Two qubits with antisymmetric exchange, and two modes with transverse and bond coupling

With Pauli matrices X, Y, Z and untruncated oscillators a and b, in units of a's quantum,
H = 0.25(Z₁ + Z₂) + 0.25(X₁Z₂ − Z₁X₂) + a†a + 0.5b†b + (0.6X₁ + 0.3X₂)(a + a†) + 0.15(X₁Z₂ − Z₁X₂)(b + b†).
Bound the ground energy E from below, by sums of squares and by constraints on the ground state's moments.

Bounds are rounded outwards (lower ones down, upper ones up). Gaps and percentages come from the printed numbers, unless stated otherwise.

H is real. A Ritz state with up to 10 quanta gives E ≤ −1.16901478, which is S ≈ 0.462 below the uncoupled level at −0.707. Dropping the squares A†A with A = 0.6X₁ + 0.3X₂ + a and 0.5A†A with A = 0.3(X₁Z₂ − Z₁X₂) + b leaves −0.54 + 0.25(Z₁ + Z₂) − 0.36X₁X₂ + 0.25(X₁Z₂ − Z₁X₂) + 0.09Y₁Y₂, so E ≥ −1.4016, a gap of 0.50 S.

Any other squares A†A may be dropped too, if what remains acts on the qubits alone. Letting A combine a, a†, b, b† and qubit operators of the same symmetry gives −1.2132, closing 81% of that gap. Further terms in A, the best pair first, with the runners-up in brackets:
Z₁X₂a and Z₁X₂a†: −1.1968, 88% closed (in their place, the pair with X₁X₂a would reach about −1.1995 and that with Y₁Y₂a −1.2000).
X₁b and X₁b†: −1.1803, 95% closed (in their place, the pair with iY₁X₂b would reach about −1.1808 and that with iY₁X₂a −1.1867).
iY₁a and iY₁a†: −1.1756, 97% closed (in their place, the pair with Z₁a would reach about −1.1758 and that with X₂a −1.1763).
X₂a and X₂a†: −1.1737, 98% closed (in their place, the pair with Z₁a would reach about −1.1738 and that with X₁a −1.1742).
X₁Z₂b and X₁Z₂b†: −1.1727, 98% closed (in their place, the pair with iZ₁Y₂b would reach about −1.1729 and that with iX₁Y₂b −1.1729).

Pruned and rounded, such a certificate is H = R + Σ Qᵢⱼvᵢ†vⱼ, with Q positive semidefinite and given by its lower triangle:
v = (X₁, Z₁, Z₂, iX₁Y₂, iY₁X₂, Z₁Z₂, X₁b, X₁b†, Z₁X₂a, Z₁X₂a†),
Q = [0.121; 0.107, 0.136; 0.105, 0.12, 0.141; −0.135, −0.136, −0.146, 0.17; 0.097, 0.188, 0.131, −0.136, 0.37; 0.096, 0.097, 0.104, −0.12, 0.097, 0.087; −0.037, 0.041, 0.113, −0.045, 0.1, 0.032, 0.485; 0.037, 0.041, 0.037, −0.045, 0.05, 0.032, 0, 0.015; 0.078, 0.227, 0.094, −0.103, 0.546, 0.073, 0.024, 0.056, 0.929; 0.078, 0.073, 0.094, −0.103, 0.054, 0.073, 0.056, 0.024, 0, 0.071].
Expanding reproduces H's terms with oscillators, for example:
X₁a: 0.546 + 0.054 = 0.6
X₂a: 0.227 + 0.073 = 0.3
X₁Z₂b: 0.113 + 0.037 = 0.15
Z₁X₂b: −0.1 − 0.05 = −0.15
a†a: 0.929 + 0.071 = 1
b†b: 0.485 + 0.015 = 0.5
b: −0.037 + 0.037 = 0
iY₂a: 0.073 − 0.073 = 0
iY₁b: 0.041 − 0.041 = 0
iY₂b: 0.045 − 0.045 = 0
What remains is R = −1.111 + 0.042Z₁ + 0.056Z₂ − 0.084X₁X₂ + 0.04X₁Z₂ − 0.01Y₁Y₂ − 0.056Z₁X₂ + 0.032Z₁Z₂, whose lowest eigenvalue gives E ≥ −1.242. This short version closes 69% of the first gap.

Allowing every A that is linear in the oscillators is the same as minimizing ⟨H⟩ over moments of degree 2 with all ⟨A†A⟩ ≥ 0, and gives −1.16952. An eigenstate also has ⟨[H, O]⟩ = 0, which that optimum violates. Of the most violated cases, these four gain most, with shares from unrounded bounds:
[H, X₁Z₂a] = −0.6Z₂ − 0.3iX₁Y₂ − X₁Z₂a + 0.5iY₁Z₂a − 0.6i(X₁Y₂a² + X₁Y₂a†a) has the mean 0.0053. Imposed alone, it closes 3.9% of what is left.
[H, Z₁X₂a] = −0.3Z₁ − 0.6iY₁X₂ − Z₁X₂a + 0.5iZ₁Y₂a − 1.2i(Y₁X₂a² + Y₁X₂a†a) has the mean −0.0053. Imposed alone, it closes 2.2% of what is left.
[H, X₁a] = −0.6 − 0.3X₁X₂ − X₁a + 0.5iY₁a − 0.5iY₁X₂a − 0.3i(Y₁X₂ab + Y₁X₂b†a) has the mean 0.0028. Imposed alone, it closes 1.3% of what is left.
[H, iY₂a] = −0.3Z₂ − 0.6iX₁Y₂ + 0.5X₂a − iY₂a + 0.5(X₁X₂a + Z₁Z₂a) − 0.6(Z₂a² + Z₂a†a) + 0.3(X₁X₂ab + X₁X₂b†a + Z₁Z₂ab + Z₁Z₂b†a) has the mean −0.0052. Imposed alone, it closes under 1% of what is left.
A ground state has ⟨O†[H, O]⟩ ≥ 0 as well, since O cannot lower its energy. The cases that limit the fourth moments are
O = a²: ⟨1.2X₁a†²a + 0.6X₂a†²a + 2a†²a²⟩ ≤ 0.
O = ab: ⟨0.6X₁a†b†b + 0.3X₂a†b†b + 0.15(X₁Z₂a†b†a − Z₁X₂a†b†a) + 1.5a†b†ab⟩ ≤ 0.
O = b²: ⟨0.3(X₁Z₂b†²b − Z₁X₂b†²b) + b†²b²⟩ ≤ 0.

In the table O runs over the products whose commutator fits the degree, and ⟨Oᵢ†[H, Oⱼ]⟩ is a positive matrix.
constraints | moments | lower bound | gap/S | time
degree 2: squares | 125 | −1.16952 | 0.0011 | 20 ms
and [H, O] | 125 | −1.16924 | 4.9e-4 | 20 ms
and O†[H, O] | 125 | −1.16924 | 4.9e-4 | 60 ms
degree 4: squares alone | 571 | −1.16952 | 0.0011 | 0.6 s
and O†[H, O] for O = a², ab, b² | 571 | −1.169047 | 7.0e-5 | 0.5 s
and [H, O] | 571 | −1.1690233 | 1.8e-5 | 0.7 s
and O†[H, O] | 571 | −1.16901480* | 4.3e-8 | 2 s
*Proved, but the solver was too inaccurate to tell whether these constraints give more.
Squares of degree 4 alone gain nothing, as their quartic terms cannot cancel. The solver's residuals are bounded with the ground state's ‖aᵏψ‖ ≤ 0.9ᵏ and ‖bᵏψ‖ ≤ 0.6ᵏ, which follow from taking those powers for O. Maximizing ⟨H⟩ under the last row's constraints gives E ≤ −1.1690145 with no trial state.

With ⟨H⟩ held below the Ritz bound, the sixth row encloses these moments of the equal mixture of ground states:
moment | first row's optimum (uncertified) | proved
⟨Z₁⟩ | −0.294 | [−0.2935, −0.2931]
⟨Z₂⟩ | −0.606 | [−0.6058, −0.6053]
⟨X₁Z₂⟩ | −0.729 | [−0.7306, −0.7302]
⟨Z₁X₂⟩ | 0.446 | [0.4464, 0.4468]
⟨X₁a⟩ | −0.582 | [−0.5796, −0.5794]
⟨X₂a⟩ | −0.417 | [−0.4158, −0.4156]
⟨X₁Z₂b⟩ | −0.311 | [−0.3113, −0.3111]
⟨Z₁X₂b⟩ | 0.227 | [0.2281, 0.2283]
⟨a²⟩ | 0.475 | [0.4723, 0.4725]